How a potential on Li polarizes the rest of H₂BLi

H₂BLi is planar (yz), with B–Li in that order along the twofold axis z. It has B–H = 1.22 Å, B–Li = 2.19 Å and ∠HBLi = 125°. Ĥ is the Coulomb Hamiltonian of 6 electrons (4 more are frozen) in 10 orbitals: 3a₁² 1b₂² 4a₁² of Hartree–Fock (RHF) in cc-pVDZ, and the 7 virtual combinations closest to the ANO-RCC-MB space. Its rounded integrals define a finite-basis problem, not the continuum one. Energies are in Eh, with totals counted from E(RHF) = −33.214 Eh. The Fock levels are 3a₁ −0.605 (48% on B), 1b₂ −0.412 (51% on H), 4a₁ −0.260 (67% on B), 5a₁ 0.023 (97% on Li), 1b₁ 0.056 (86% on Li), 2b₂ 0.080 (98% on Li), 2b₁ 0.225 (86% on B), 6a₁ 0.257 (67% on Li), 3b₂ 0.659 (52% on B) and 7a₁ 0.703 (50% on B). Percentages are uncertified weights of orbitals on sets of like atoms and, below, of vectors in excitations i → a of the RHF determinant (only the largest are listed).

ψ is the lowest of 1338 ¹A₁ states (in C₂v), with energy E₀. Let O_b be the number of valence electrons on atom b, in Löwdin-orthogonalized projections of the valence ANO-RCC-MB functions. Adding −εO_a to Ĥ, where a is Li, changes ⟨O_b⟩ by εR_b to first order. Bound R_b, first when b is one of the H atoms, 2 bonds away. Bounds are rounded outwards. Widths are taken from the printed bounds; other table entries, intermediate steps and diagnostics use unrounded values.

As an exception, the self-response's ratio to the uncoupled one comes from the printed numbers. Its range is rounded outwards.

R_b = 2⟨f|K⁻¹|g⟩, where K = Ĥ − E₀, and f and g are the parts of O_aψ and O_bψ orthogonal to ψ. An untimed diagonalization, then verified, supplies ψ and the gap in K ⪰ Δ for each symmetry in which f has a part:
symmetry | states | lowest state | Δ | f consists of | ‖f‖ | ‖g‖ | ⟨f, g⟩
¹A₁ | 1337 | 87% 4a₁ → 5a₁ | 0.101 | 56% 4a₁ → 6a₁ and 19% 3a₁ → 6a₁ | 0.6292 | 0.4495 | −0.0351

For any x and y, with residuals r = f − Kx and s = g − Ky, J = ⟨f, y⟩ + ⟨x, s⟩ is off by ⟨r|K⁻¹|s⟩. As ‖2K⁻¹ − 1/Δ‖ ≤ 1/Δ, R_b lies in 2J + (⟨r, s⟩ ± ‖r‖‖s‖)/Δ (Barnsley–Robinson). With x = y = 0 this is (−0.03512 ± 0.6292×0.4495)/0.101 ≈ [−3.15, 2.46]. Taking x = f/ω, with f's mean excitation energy ω = 0.399, and y likewise, gives −0.2187 + (−0.01365 ± 0.3168×0.08750)/0.101 ≈ [−0.63, −0.07]. Later rows make J stationary in larger spaces: the span of O_cψ over all atoms c, or excitations of the determinant. Widths are relative to the uncertified R_b = −0.348.
x and y | dimension | ms | 2J | centre shift | ± | R_b | relative width | R_a
x = y = 0 | 0 | 8 | 0 | −0.348 | 2.8 | [−3.15, 2.46] | 1610% | [0.00, 7.84]
x ∝ f, y ∝ g | 1 | 12 | −0.219 | −0.135 | 0.274 | [−0.63, −0.07] | 161% | [1.98, 3.98]
span of all O_cψ | 2 | 12 | −0.218 | −0.21 | 0.282 | [−0.72, −0.14] | 167% | [1.98, 3.99]
singles | 8 | 41 | −0.265 | −0.204 | 1.146 | [−1.62, 0.68] | 661% | [1.95, 8.15]
up to doubles | 85 | 41 | −0.321 | −0.121 | 0.993 | [−1.44, 0.56] | 575% | [2.29, 7.76]
up to triples | 333 | 25 | −0.343 | −0.034 | 0.093 | [−0.48, −0.28] | 57% | [2.65, 3.44]
up to quadruples | 819 | 63 | −0.3476 | 0.0019 | 0.0252 | [−0.371, −0.320] | 15% | [2.68, 2.84]
up to quintuples | 1195 | 110 | −0.34759 | −0.00031 | 0.0007 | [−0.3486, −0.3471] | 0.43% | [2.6925, 2.7012]

The 2 vectors made from the correlated ψ give an interval 3.4 times narrower than the 85 excitations of the determinant.

For all atoms, beside the uncertified sum over uncoupled RHF orbitals:
b | bonds from Li | ⟨f, g⟩ | uncoupled | x ∝ f, y ∝ g | span of all O_cψ | up to quintuples | first of all the trial spaces to fix the sign
Li | 0 | 0.3959 | 1.833 | [1.98, 3.98] | [1.98, 3.99] | [2.6925, 2.7012] | x ∝ f, y ∝ g
B | 1 | −0.3256 | −1.720 | [−2.73, −0.84] | [−2.82, −1.44] | [−2.0050, −1.9971] | x ∝ f, y ∝ g
H (×2) | 2 | −0.0351 | −0.057 | [−0.63, −0.07] | [−0.72, −0.14] | [−0.3486, −0.3471] | x ∝ f, y ∝ g

Alternation of the sign with the number of bonds provably fails at the H 2 bonds away. By the best bounds on R_a, the self-response is 1.46 to 1.48 times the uncoupled one.